Choosing moments to bound the energy of a seven-site cluster with seven bonds in the Hubbard model

The seven sites have one orbital each, and the seven bonds are 1–2–3, 4–5–6–7, 1–6 and 2–4. The Hamiltonian is H = −t Σ hᵢⱼ + Σ εᵢnᵢ + U Σ nᵢ↑nᵢ↓, where hᵢⱼ = Σσ (c†ᵢσ cⱼσ + h.c.) hops along a bond. Here t = 1 and U = 4, so energies are in units of t. The site energy εᵢ is −2 on sites 4 and 5, and 0 elsewhere.

E₀ is the lowest energy of this finite lattice model with five electrons. Which of 10 families of constraints raise a lower bound on it most?

Bounds are rounded outwards (lower ones down, upper ones up). Unless stated otherwise, gaps and percentages come from the printed numbers.

The one-electron levels are −3.398, −1.802, −1.441, −0.445, 0, 1.247 and 1.838, so five free electrons leave an open shell, with one in the orbital at −1.441, at a total of −11.84. With the interaction, the best determinant found gives E₀ ≤ −8.1692, and a Lanczos vector of spin 1/2 over 735 determinants gives E₀ ≤ −8.7721. Their difference, 0.6029, serves as the correlation energy.

A ground state chosen with total Sᶻ = ½ makes the matrix ⟨A†B⟩ positive semidefinite for A, B in any list of operators, and has ⟨A†(Σnᵢ − 5)⟩ = ⟨A†(Sᶻ − ½)⟩ = 0, so the least ⟨H⟩ under these conditions is a lower bound. The first list has 1, cᵢσ, nᵢ, nᵢ↑nᵢ↓, cᵢ↑cᵢ↓, the spins Sᵢ and their adjoints. Operators that lead to an impossible sector are set to annihilate the state. Averaging over the symmetry (2↔6, 3↔7, 4↔5) leaves 159 unknown moments, and the bound is −11.3453. No state has the optimal moments found. They make site 4 empty, single and double with probabilities p₀ = 0.000, p₁ = 1.000 and p₂ = 0.000, for which Cauchy–Schwarz limits √(⟨h₂₄⟩² + ⟨h₄₅⟩²) to √(8p₁)(√p₀ + √p₂) = 0.00, yet they have √(1.226² + 1.096²) = 1.64.

At site 2 the equations of motion are
  [c₂↑, H] = −c₁↑ − c₃↑ − c₄↑ + 4n₂↓c₂↑,
  [n₂↓c₂↑, H] = 4n₂↓c₂↑ − (n₂↓c₁↑ − S⁻₂c₁↓ + c†₁↓c₂↑c₂↓) − (n₂↓c₃↑ − S⁻₂c₃↓ + c†₃↓c₂↑c₂↓) − (n₂↓c₄↑ − S⁻₂c₄↓ + c†₄↓c₂↑c₂↓).
They suggest some of these 10 candidates, each taken together with adjoints, spin-rotated images and i ↔ j:
- Hubbard operators: nᵢ↓cᵢ↑ on the 7 sites
- singlet pairs: cᵢ↑cⱼ↓ − cᵢ↓cⱼ↑ on the 7 bonds
- triplet pairs: cᵢ↑cⱼ↑ on the 7 bonds
- spin-dressed electrons: Sᶻᵢcⱼ↑ + S⁻ᵢcⱼ↓ on the 7 bonds
- charge-dressed electrons: nᵢcⱼ↑ on the 7 bonds
- assisted hops: Σσ (nᵢ,−σ − ½)c†ᵢσ cⱼσ on the 7 bonds
- distant spin dressings: Sᶻᵢcₖ↑ + S⁻ᵢcₖ↓ on the 9 pairs i, k two bonds apart
- distant hops: c†ᵢσ cₖσ′ on the 9 pairs i, k two bonds apart
- three-site density matrices: ρ ⪰ 0 on the 9 connected triples
- stationarity conditions: ⟨[H, A†B]⟩ = 0, true of any eigenstate, for A and B of the form cᵢ↑ or nᵢ↓cᵢ↑

Each round tries every candidate left. The table gives the share of the remaining gap that it closes, and the best is kept. A row ends when its family is kept. We stop after six rounds. Figures for sets whose bounds aren't printed use unrounded values.

candidate | round 1 | round 2 | round 3 | round 4 | round 5 | round 6
Hubbard operators | 71%
singlet pairs | 29% | 0% | 0% | 0% | 0.2% | <0.1%
triplet pairs | 1% | 0% | 0% | 0% | 0% | 0%
spin-dressed electrons | 0.1% | 54%
charge-dressed electrons | 33% | 30% | 19% | 17% | 12%
assisted hops | 38% | 9% | 5% | 4% | 4% | 1%
distant spin dressings | <0.1% | 20% | 30%
distant hops | 7% | 0% | 1% | 1% | 1% | 1%
three-site density matrices | 69% | 43% | 27% | 19%
stationarity conditions | 0% | 12% | 3% | 3% | 6% | 7%

round | added | moments | largest block | seconds for the kept set | E₀ ≥ | gap/correlation energy
1 | Hubbard operators | 225 | 11 | 0.08 | −9.5094 | 122%
2 | spin-dressed electrons | 460 | 15 | 0.2 | −9.1078 | 56%
3 | distant spin dressings | 975 | 24 | 1.2 | −9.0062 | 39%
4 | three-site density matrices | 1553 | 24 | 3.4 | −8.9608 | 31%
5 | charge-dressed electrons | 1902 | 31 | 4.8 | −8.9378 | 27%
6 | stationarity conditions | 1938 | 31 | 5.8 | −8.9259 | 26%

The spin-dressed electrons work together with the Hubbard operators: they raise the bound by 0.003 in round 1, but by 0.4016 in round 2. Once the Hubbard operators are in, the gain from three-site density matrices falls from 1.763 to 0.319. Leaving one family out of the final set multiplies its gap by 2.2 (Hubbard operators), 1.58 (spin-dressed electrons), 1.28 (distant spin dressings), 1.21 (three-site density matrices), 1.15 (charge-dressed electrons) and 1.08 (stationarity conditions).

Here are some uncertified moments of the optima found, beside the symmetry-averaged trial state's. Spin correlations are left out where the energy needn't fix them yet.

moment | round 1 | round 2 | round 6 | trial state
⟨n₁⟩ | 0.606 | 0.626 | 0.649 | 0.665
⟨n₂⟩ | 0.671 | 0.669 | 0.671 | 0.641
⟨n₃⟩ | 0.545 | 0.528 | 0.514 | 0.527
⟨n₄⟩ | 0.981 | 0.989 | 0.990 | 0.999
⟨n₁↑n₁↓⟩ | 0.010 | 0.015 | 0.020 | 0.030
⟨n₂↑n₂↓⟩ | 0.017 | 0.044 | 0.048 | 0.042
⟨n₃↑n₃↓⟩ | 0.006 | 0.007 | 0.008 | 0.008
⟨n₄↑n₄↓⟩ | 0.069 | 0.090 | 0.091 | 0.092
⟨h₁₂⟩ | 0.825 | 0.831 | 0.827 | 0.887
⟨h₂₃⟩ | 1.030 | 1.018 | 1.014 | 1.007
⟨h₂₄⟩ | 0.803 | 0.802 | 0.752 | 0.478
⟨h₄₅⟩ | 1.043 | 1.037 | 1.035 | 1.288
⟨S₁·S₂⟩ | – | −0.102 | −0.117 | −0.138
⟨S₂·S₃⟩ | – | −0.114 | −0.107 | −0.103
⟨S₂·S₄⟩ | – | −0.205 | −0.154 | −0.055
⟨S₄·S₅⟩ | – | −0.383 | −0.365 | −0.548

The mean occupations per one-electron orbital, each rounded on its own, are:

level | round 1 | round 2 | round 6 | trial state
−3.398 | 1.768 | 1.777 | 1.753 | 1.771
−1.802 | 1.216 | 1.271 | 1.222 | 0.827
−1.441 | 1.321 | 1.342 | 1.368 | 1.703
−0.445 | 0.449 | 0.414 | 0.438 | 0.464
0.000 | 0.232 | 0.099 | 0.123 | 0.145
1.247 | 0.006 | 0.054 | 0.052 | 0.046
1.838 | 0.008 | 0.043 | 0.044 | 0.044

With the multipliers checked in interval arithmetic, the families kept give −8.9259 ≤ E₀ ≤ −8.7721. For other values of U, here is the bracket with the first list and Hubbard operators, and the share of it that one more family closes.

U | −8 | −2 | 1 | 2 | 8 | 16
E₀ ≤ | −26.244 | −14.884 | −10.705 | −9.831 | −8.031 | −7.565
E₀ ≥ | −26.542 | −15.027 | −10.797 | −10.152 | −9.047 | −8.737
singlet pairs | 0% | 0% | 0% | 0% | 0% | 0%
triplet pairs | 0% | 0% | 0% | 0% | 0% | 0%
spin-dressed electrons | 65% | 56% | 56% | 55% | 65% | 69%
charge-dressed electrons | 78% | 66% | 40% | 31% | 40% | 49%
assisted hops | 46% | 3% | <0.1% | 1% | 33% | 58%
distant spin dressings | 30% | 26% | 38% | 32% | 18% | 16%
distant hops | 3% | <0.1% | 0% | 0% | 0% | 0%
three-site density matrices | 96% | 76% | 30% | 32% | 64% | 74%
stationarity conditions | 22% | 10% | 7% | 9% | 15% | 11%